The saturation field of the Kondo lattice model on the anisotropic triangular lattice

Spin-½ electrons move on an infinite two-dimensional lattice. Each site i also has a localized spin ½, labelled i′. The bond vectors, in the lattice basis, are of two types:
  α (sides): (1,0), (0,1), with t = 1
  β (one diagonal): (1,1), with t = 0.7
Each site has six bonds.

  H = −Σ_bonds t T_ij + Σ_sites J_K S_i·S_i′,

with T_ij = Σ_σ (c†_iσ c_jσ + h.c.), n_i = n_i↑ + n_i↓ and S_i the spin at i. Here J_K = 1. There is n = 1 electron per site. A field adds −ω times the total Sᶻ. What is the least ω = ω_c at which the state with all spins up is a ground state?

Bounds are rounded outwards (lower ones down, upper ones up), and Lanczos's values of Δ up. Percentages come from the printed bounds.

A lower bound on ω_c. The polarized state cannot hop, and is an eigenstate of H with energy 0.25 per site. If one flipped spin changes H by Δ, a dilute gas of them wins for ω < −Δ. Apply S⁻_i, summed over the cells R with phase exp(ik·R) at k = (π, π). Lanczos's recursion from this state has the diagonal elements −0.5, −0.5, −0.5, −0.5, −0.5 and squared couplings 16.25, 256/13, 1008/65, 5317/315. Two vectors give Δ = −0.5 − √(0 + 16.25) ≤ −4.5311, and further ones −6.4951, −7.2799 and −7.6923.
A larger basis has every configuration, up to translation, that H reaches in a few steps from a flip within one site. With 128 of them, the lowest Δ is about −1.000 at k = (0, 0), −5.138 at (0, π/2), −7.059 at (0, π), −7.182 at (2π/3, −2π/3), −8.345 at (2π/3, 2π/3), −8.380 at (5π/6, 5π/6), −7.950 at (π, π/2) and −8.215 at (π, π). At k = (5π/6, 5π/6), the best of 144 values scanned, the proved bounds are:
steps | configurations | ω_c is at least
1 | 8 | 5.5043
2 | 20 | 7.1510
3 | 38 | 7.7946
4 | 62 | 8.1042
6 | 128 | 8.3798
9 | 272 | 8.5285
12 | 470 | 8.5872
The flip can also fall apart. A hole at k = (5π/6, 5π/6) changes H by at most −3.0141, and a distant down electron at k = (0, 0) by at most −5.6500, so ω_c ≥ 8.6641, which is better.

An upper bound. Spread the terms of one cell of H − ωSᶻ − μ Σ n_i over equivalent places in a cluster operator h, or in several (I, II, …). The whole is then a positive sum of symmetric copies of these, so if all spins up is lowest in each, it is an exact ground state. The table has the least ω for which this was proved, with each type of term's total shared equally and with the shares optimized. In equal sharing, each of several clusters counts once for every symmetric copy that it has per cell. Sites are named by position, so 10 is the site at (1,0).
row | sites | bonds | equal weights | optimized | excess over 8.6641 | seconds
(a) | 00 01; 00 11 | 1α; 1β | 12.511 | 11.312 | 31% | 0.2
(b) | 00 01 11 | 2α 1β | 9.252 | 8.739 | 0.86% | 0.2
(c) | 00 01 10 11 | 4α 1β | 8.983 | 8.737 | 0.84% | 0.7

Row (a), with sites numbered from 1 as listed, has bonds α 12 in I and β 12 in II. At ω = 11.32 and μ = 0, take
  h on I = −2 T_12 + 0.663(S_1·S_1′ + S_2·S_2′)/2 − 8.345(Sᶻ_1 + Sᶻ_2)/2 − 7.509(Sᶻ_1′ + Sᶻ_2′)/2.
  h on II = −0.7 T_12 + 0.337(S_1·S_1′ + S_2·S_2′)/2 − 2.975(Sᶻ_1 + Sᶻ_2)/2 − 3.811(Sᶻ_1′ + Sᶻ_2′)/2.
All spins up has −7.76125 and −3.30875. With Sᶻ lower by ½, 1, 3/2, … the lowest levels exceed that by about 0.003, 0.003, 3.63, 3.75, 7.32, 7.51, 11.68, 15.85 on I; 0.002, 0.001, 1.40, 1.90, 3.34, 3.81, 5.30, 6.79 on II. So ω_c ≤ 11.32. The table's 11.312 has a separate certificate, not shown, with less rounded coefficients.

Row (b) has bonds α 12 23, β 13. At ω = 8.74 and μ = −1.281, take
  h = −2(T_12 + T_23)/2 − 0.7 T_13 + 0.67(S_1·S_1′ + S_3·S_3′)/2 + 0.33 S_2·S_2′ + 0.997(n_1 + n_3)/2 + 0.284 n_2 − 5.143(Sᶻ_1 + Sᶻ_3)/2 − 3.597 Sᶻ_2 − 5.862(Sᶻ_1′ + Sᶻ_3′)/2 − 2.878 Sᶻ_2′.
All spins up has −7.209. The levels exceed that by about 0.0003, 0.0004, 0.0006, 2.35, 2.84, 5.19, 5.79, 8.23, 8.74, 11.31, 14.31, 17.48. So ω_c ≤ 8.74. The table's 8.739 has a separate certificate.

Row (c) is best, and equal weights reach only 8.983. Result: 8.6641 ≤ ω_c ≤ 8.737. So no larger complex can lie more than 0.0729 per flip below the best of the trial states. The upper bound comes from row (c), by a separate certificate that is not shown.